Temple's inequality by Wick ordering in two dimensions

(a) A particle in two dimensions has H = −∇² + V with V = x⁴/4 + x³y/10 + y⁴/10 − xy/4 + 4y² (ħ²/2m = 1). E₀ is its lowest energy. Enclose E₀ from the mean and variance of H in a Gaussian.
(b) As in (a), with V = x⁴/2 + x³y/10 + y⁴/10 − xy/4 + 4y².
(c) As in (a), with V = 2x⁴ + x³y/10 + y⁴/10 − xy/4 + 4y².

Bounds are rounded outwards (lower ones down, upper ones up), and energy variances are rounded up. Gaps and percentages come from the rounded numbers as printed.

(a) The ground state is unchanged by every reversal of coordinates that keeps V; let E₁ be the next such level. With V₀ = x² + 4y²,
  V − V₀ = (1/4)(x² + xy/5 − y²/10 − 2)² + (39/400)(2xy/39 + y² − 20/39)² + (31/780)(xy − 35/62)² − 515/496
V₀'s first such excited state is the one that grows as x² times its Gaussian, at 1 + 2 + 2 + 2 = 7, so E₁ ≥ 7 − 515/496 > 59/10 = ρ. If E₁ ≥ ρ, then (H − E₀)(H − ρ) ≥ 0, so a state of mean energy η < ρ and variance σ² gives Temple's bounds η − σ²/(ρ − η) ≤ E₀ ≤ η.

If a Gaussian φ² gives x the variance α, the Wick powers :x²: = x² − α, :x³: = x³ − 3αx and :x⁴: = x⁴ − 6αx² + 3α² are orthogonal, with ⟨(:xⁿ:)²⟩ = n!αⁿ. Mixed powers are their products. In them, the constant term of Hφ/φ is η and the rest gives σ².

Take φ = e^(−x²/2 − y²), with variances (1/2, 1/4). Then
  Hφ/φ = x⁴/4 + x³y/10 + y⁴/10 − x² − xy/4 + 3
    = (1/4):x⁴: + (1/10):x³y: + (1/10):y⁴: − (1/4):x²: − (1/10):xy: + (3/20):y²: + 433/160
  σ² = (1/4)²(3/2) + (1/10)²(3/16) + (1/10)²(3/32) + (1/4)²(1/2) + (1/10)²(1/8) + (3/20)²(1/8) ≤ 0.132
with 71% of that from :x⁴:. So η = 433/160 and E₀ ≥ 433/160 − 0.132/(59/10 − 433/160) > 2.664.

So 2.664 ≤ E₀ ≤ 2.707, a gap of 1.6% of the zero-point energy (2.69). Numerically (uncertified) E₀ ≈ 2.6859. On the same scale the lower bound misses it by 0.81%, and the upper by 0.78%.

(b) With V₀ = 9x²/4 + 4y²,
  V − V₀ = (1/2)(x² + xy/10 − y²/20 − 9/4)² + (79/800)(2xy/79 + y² − 45/79)² + (71/1580)(xy − 35/142)² − 2915/1136
V₀'s first such excited state is the one that grows as x² times its Gaussian, at 3/2 + 2 + 3 + 3 = 19/2, so E₁ ≥ 19/2 − 2915/1136 > 69/10 = ρ.

Take φ = e^(−x²/2 − y²), with variances (1/2, 1/4). Then
  Hφ/φ = x⁴/2 + x³y/10 + y⁴/10 − x² − xy/4 + 3
    = (1/2):x⁴: + (1/10):x³y: + (1/10):y⁴: + (1/2):x²: − (1/10):xy: + (3/20):y²: + 463/160
  σ² = (1/2)²(3/2) + (1/10)²(3/16) + (1/10)²(3/32) + (1/2)²(1/2) + (1/10)²(1/8) + (3/20)²(1/8) ≤ 0.507
with 74% of that from :x⁴:. So η = 463/160 and E₀ ≥ 463/160 − 0.507/(69/10 − 463/160) > 2.767.

Take φ = e^(−5x²/8 − y²), with variances (2/5, 1/4). Then
  Hφ/φ = x⁴/2 + x³y/10 + y⁴/10 − 25x²/16 − xy/4 + 13/4
    = (1/2):x⁴: + (1/10):x³y: + (1/10):y⁴: − (29/80):x²: − (13/100):xy: + (3/20):y²: + 2307/800
  σ² = (1/2)²(384/625) + (1/10)²(12/125) + (1/10)²(3/32) + (29/80)²(8/25) + (13/100)²(1/10) + (3/20)²(1/8) ≤ 0.203
with 76% of that from :x⁴:. So η = 2307/800 and E₀ ≥ 2307/800 − 0.203/(69/10 − 2307/800) > 2.833.

So 2.833 ≤ E₀ ≤ 2.884, a gap of 1.8% of the zero-point energy. Numerically (uncertified) E₀ ≈ 2.8596. On the same scale the lower bounds 2.767 and 2.833 miss it by 3.2% and 0.93%, and the upper bounds 2.894 and 2.884 by 1.2% and 0.85%.

(c) With V₀ = 4x² + 4y²,
  V − V₀ = 2(x² + xy/40 − y²/20 − 1)² + (19/200)(xy/38 + y² − 20/19)² + (151/760)(xy − 55/151)² − 2575/1208
V₀'s first such excited state is the one that grows as x² times its Gaussian, at 2 + 2 + 4 + 4 = 12, so E₁ ≥ 12 − 2575/1208 > 49/5 = ρ.

Take φ = e^(−x² − y²), with variances (1/4, 1/4). Then
  Hφ/φ = 2x⁴ + x³y/10 + y⁴/10 − 4x² − xy/4 + 4
    = 2:x⁴: + (1/10):x³y: + (1/10):y⁴: − :x²: − (7/40):xy: + (3/20):y²: + 543/160
  σ² = 2²(3/32) + (1/10)²(3/128) + (1/10)²(3/32) + (1/8) + (7/40)²(1/16) + (3/20)²(1/8) ≤ 0.506
with 74% of that from :x⁴:. So η = 543/160 and E₀ ≥ 543/160 − 0.506/(49/5 − 543/160) > 3.314.

So 3.314 ≤ E₀ ≤ 3.394, a gap of 2.4% of the zero-point energy. Numerically (uncertified) E₀ ≈ 3.3540. On the same scale the lower bound misses it by 1.2%, and the upper by 1.2%.